Certified correlations of the spin-1 Heisenberg two-leg ladder

Each cell n ∈ ℤ has spins aₙ and bₙ of length 1 (ħ = 1), and

H = Σₙ [aₙ·aₙ₊₁ + bₙ·bₙ₊₁ + aₙ·bₙ].

Bound the mean of O = aₙ·aₙ₊₁, averaged over n, in every ground state, and then other correlations.

Bounds are rounded outwards (lower ones down, upper ones up). Widths come from the printed bounds.

The spectrum of O runs from −2 to 1. A matrix-product state of bond dimension χ = 48 has energy at most U = −3.7564 per cell. A ground state of H is a trial state for H + tΣₙO, so if that operator's energy is at least L(t), then t⟨O⟩ ≥ L(t) − U.

For t = 2, that operator is the sum of the translates of

K = 1.55 a₂·a₃ + 1.45 a₃·a₄ + 0.45 b₁·b₂ + 0.55 b₂·b₃ + 0.25 a₂·b₂ + 0.75 a₃·b₃.

The lowest sectors of K begin at −5.890 for total spin 0, −6.350 for 1 and −6.736 for 2. So ⟨O⟩ ≥ (−6.736 + 3.7564)/2 ≥ −1.490.

For t = −1, take

K = 0.5 b₁·b₂ + 0.5 b₂·b₃ + 0.9 a₂·b₂ + 0.1 a₃·b₃.

The cluster also holds a₄, which this operator leaves free but the sectors count. The lowest sectors of K begin at −2.732 for total spin 0, −2.732 for 1 and −2.732 for 2. So ⟨O⟩ ≤ (−2.732 + 3.7564)/(−1) ≤ −1.024.

Averaged over translations, any state's density matrix on the consecutive sites a₁, b₁, a₂, b₂, a₃, b₃, a₄ (written a₁…a₄) has equal marginals on its first and last five spins. Minimizing the energy over all such matrices, at round values of t picked with hindsight from the optimization below, gives:

t | L(t) | ⟨O⟩
−2 | −2.788 | ≤ −0.484
−1 | −2.671 | ≤ −1.085
−0.5 | −3.260 | ≤ −0.992
1 | −5.231 | ≥ −1.475
2 | −6.616 | ≥ −1.430
5 | −10.909 | ≥ −1.431

With t optimized for each side, and shown rounded, the interval closes as follows. Each row rests on separate certificates, which are not printed. At infinite t, H drops out, which leaves a bound on O alone, such as an end of its spectrum. Widths are fractions of the operator's spectral range.

best cluster tried of each length, by L(0) | L(0) | best t (lower, upper) | ⟨O⟩ | width | time
a₁…b₂ | −4.646 | ∞, −1.173 | −2 to −0.860 | 38% | 0.09 s
a₁…a₃ | −4.153 | 24, −1.118 | −1.496 to −0.937 | 19% | 0.2 s
b₁…a₄ | −3.917 | 3.4, −1.11 | −1.433 to −1.071 | 12% | 0.4 s
a₁…a₄ | −3.895 | 2.98, −1.035 | −1.425 to −1.086 | 11% | 0.9 s

Without any U, a₁…a₄ allows −1.501 to 1; with U = −2.99999 (χ = 1), −1.501 to −0.461; with U = −3.397 (χ = 2), −1.486 to −0.779; with U = −3.689 (χ = 4), −1.444 to −1.024; with U = −3.727 (χ = 8), −1.434 to −1.058.

The same method bounds other means. The last two columns, from the density matrix that gives L(0) and from the trial state, are uncertified.

operator | spectral range | proved on a₁…a₄ | width | at L(0) | trial state
aₙ·aₙ₊₁ | 3 | −1.425 to −1.086 | 11% | −1.298 | −1.224
aₙ·bₙ | 3 | −1.583 to −0.908 | 23% | −1.298 | −1.309
(aₙ·bₙ)² | 3 | 1.830 to 2.895 | 36% | 2.348 | 2.374
bₙ·aₙ₊₁ | 3 | 0.691 to 1 | 10% | 0.942 | 0.909
(bₙ·aₙ₊₁)² | 3 | 1 to 1.119 | 4.0% | 1.001 | 1.003
bₙ·aₙ₊₂ | 3 | −1.244 to −0.457 | 26% | −0.932 | −0.760
aₙ·aₙ₊₂ | 3 | 0.547 to 1 | 15% | 0.942 | 0.762
bₙ·aₙ₊₃ | 3 | 0.180 to 1 | 27% | 0.942 | 0.612

These averages over n have consequences. The spins aₙ and aₙ₊₁ are entangled for at least some n, as −1.086 < −1, the limit for separable states.